How much do the electrons of Hf⁴¹⁺ repel?

Hf⁴¹⁺ (gallium-like hafnium) has 31 electrons and a fixed nucleus, with H = Σᵢ(−½∇ᵢ² − 72/rᵢ) + W (continuum, nonrelativistic, atomic units), where W sums 1/rᵢⱼ over 465 pairs. Bound ⟨W⟩ and ⟨Σ1/rᵢ⟩ in an exact ground state, of energy E.

Bounds are rounded outwards (lower ones down, upper ones up). The gap and percentages come from the printed numbers.

The Hartree–Fock determinant [Ar] 3d¹⁰ 4s² 4p ²P° gives E ≤ −13248. So for any number t, a lower bound L on H + tW gives, in the ground state, t⟨W⟩ ≥ L − E ≥ L + 13248. Smearing the 31 electrons to Gaussians of width s lowers their repulsion, and their difference from a screening charge (charges q shaped like exp(−r²/a²)) has a positive Coulomb energy. Dropping that square gives Onsager's inequality W ≥ Σᵢu(rᵢ) − D, with u(r) = maxₛ[Σq erf(r/√(a² + s²))/r − 1/(√(2π)s)] and D = ΣΣqq′/√(π(a² + a′²)). That leaves independent electrons, whose lowest levels we add up. At t = 0, (q, a) = (1.6, 0.02), (6.1, 0.058), (17.4, 0.16), (5.8, 0.33) gives D ≤ 2641.96 (the unrounded sum of self-energies near 51.1, 256, 755, 40.7 and cross terms near 180, 195, 31.7, 704, 119, 311). At a few radii, with one term for each Gaussian and the smeared electron's self-energy last, adding the terms as rounded:

r | best s | u(r) | screened charge 72 − ru
0.01 | 0.014 | 70 + 114 + 122 + 20 − 28 = 298 | 69.0
0.02 | 0.016 | 58 + 110 + 121 + 20 − 25 = 284 | 66.3
0.05 | 0.026 | 31.0 + 89.6 + 117.4 + 19.6 − 15.3 = 242.3 | 59.9
0.1 | 0.041 | 16.0 + 58.2 + 105.8 + 19.1 − 9.7 = 189.4 | 53.1
0.2 | 0.070 | 8.0 + 30.4 + 77.8 + 17.3 − 5.7 = 127.8 | 46.4
0.5 | 0.20 | 3.20 + 12.19 + 34.60 + 10.82 − 1.99 = 58.82 | 42.6
1 | 0.45 | 1.60 + 6.09 + 17.35 + 5.73 − 0.89 = 29.88 | 42.1

Lower bounds on the filled levels of −½∇² − 72/r + u are 1s² −2309.14, 2s² −441.26, 2p⁶ −427.29, 3s² −152.73, 3p⁶ −146.25, 3d¹⁰ −134.09, 4s² −74.89, 4p −72.04, so E ≥ −10810.22 − 2641.96 ≥ −13453. That gap, 205 or 1.5% of the upper bound's size, gets divided by t, so t can't be small, while a large t distorts the atom.

The ground state's kinetic energy is |E| (virial theorem), so rescaling it gives the sharper 2|E| − t⟨W⟩ ≤ 2√(|E||L|). As |E| − √(|E||L|) grows with |E| here, 13248 may stand for |E|. The table shows both versions.

t | L | ⟨W⟩, plain | ⟨W⟩, rescaled
−1 | −16038 | ≤ 2790 | ≤ 2657
−0.95 | −15899 | ≤ 2791 | ≤ 2664
−0.7 | −15218 | ≤ 2815 | ≤ 2717
−0.5 | −14691 | ≤ 2886 | ≤ 2812
−0.2 | −13935 | ≤ 3435 | ≤ 3392
0.2 | −12989 | ≥ 1295 | ≥ 1301
0.5 | −12327 | ≥ 1842 | ≥ 1875
0.7 | −11910 | ≥ 1911 | ≥ 1962
1 | −11321 | ≥ 1927 | ≥ 2002
1.5 | −10453 | ≥ 1863 | ≥ 1973
2 | −9810 | ≥ 1719 | ≥ 1847

At t = −1, the repulsion is gone, and L = −72²(2/2 + 8/8 + 18/18 + 3/32). Hence ⟨W⟩ ≤ 2(13248 − √(13248 × 16038))/(−1) ≤ 2657.

At t = 1, with u and D multiplied by 2, (q, a) = (1.9, 0.022), (6.3, 0.066), (16, 0.2), (6.7, 0.48) gives 2D ≤ 4237.67 (the unrounded sum of self-energies near 131, 480, 1021, 74.6 and cross terms near 388, 341, 59.8, 1080, 197, 465) and, per electron, the lower bounds 1s² −2098.36, 2s² −290.10, 2p⁶ −266.80, 3s² −53.90, 3p⁶ −45.06, 3d¹⁰ −28.52, 4s² −14.86, 4p −12.37, so H + tW ≥ −7083.17 − 4237.67 ≥ −11321. Hence ⟨W⟩ ≥ 2(13248 − √(13248 × 11321))/1 ≥ 2002.

So 2002 ≤ ⟨W⟩ ≤ 2657, around the determinant's 2537. The width is 26% of that value and 3.2 times the energy gap, and rescaling removed 24% of the plain interval. The virial theorem also gives 72⟨Σ1/rᵢ⟩ = ⟨W⟩ + 2|E|, so ⟨Σ1/rᵢ⟩ is between (2002 + 26496)/72 ≥ 395.8 and (2657 + 26906)/72 ≤ 410.6. The determinant has 2 × 71.46 + 2 × 16.79 + 6 × 16.79 + 2 × 6.57 + 6 × 6.50 + 10 × 6.41 + 2 × 3.28 + 1 × 3.23 ≈ 403.3, subshell by subshell. The ratio of repulsion to nuclear attraction, ⟨W⟩/(⟨W⟩ + 2|E|), lies between 0.069 and 0.092.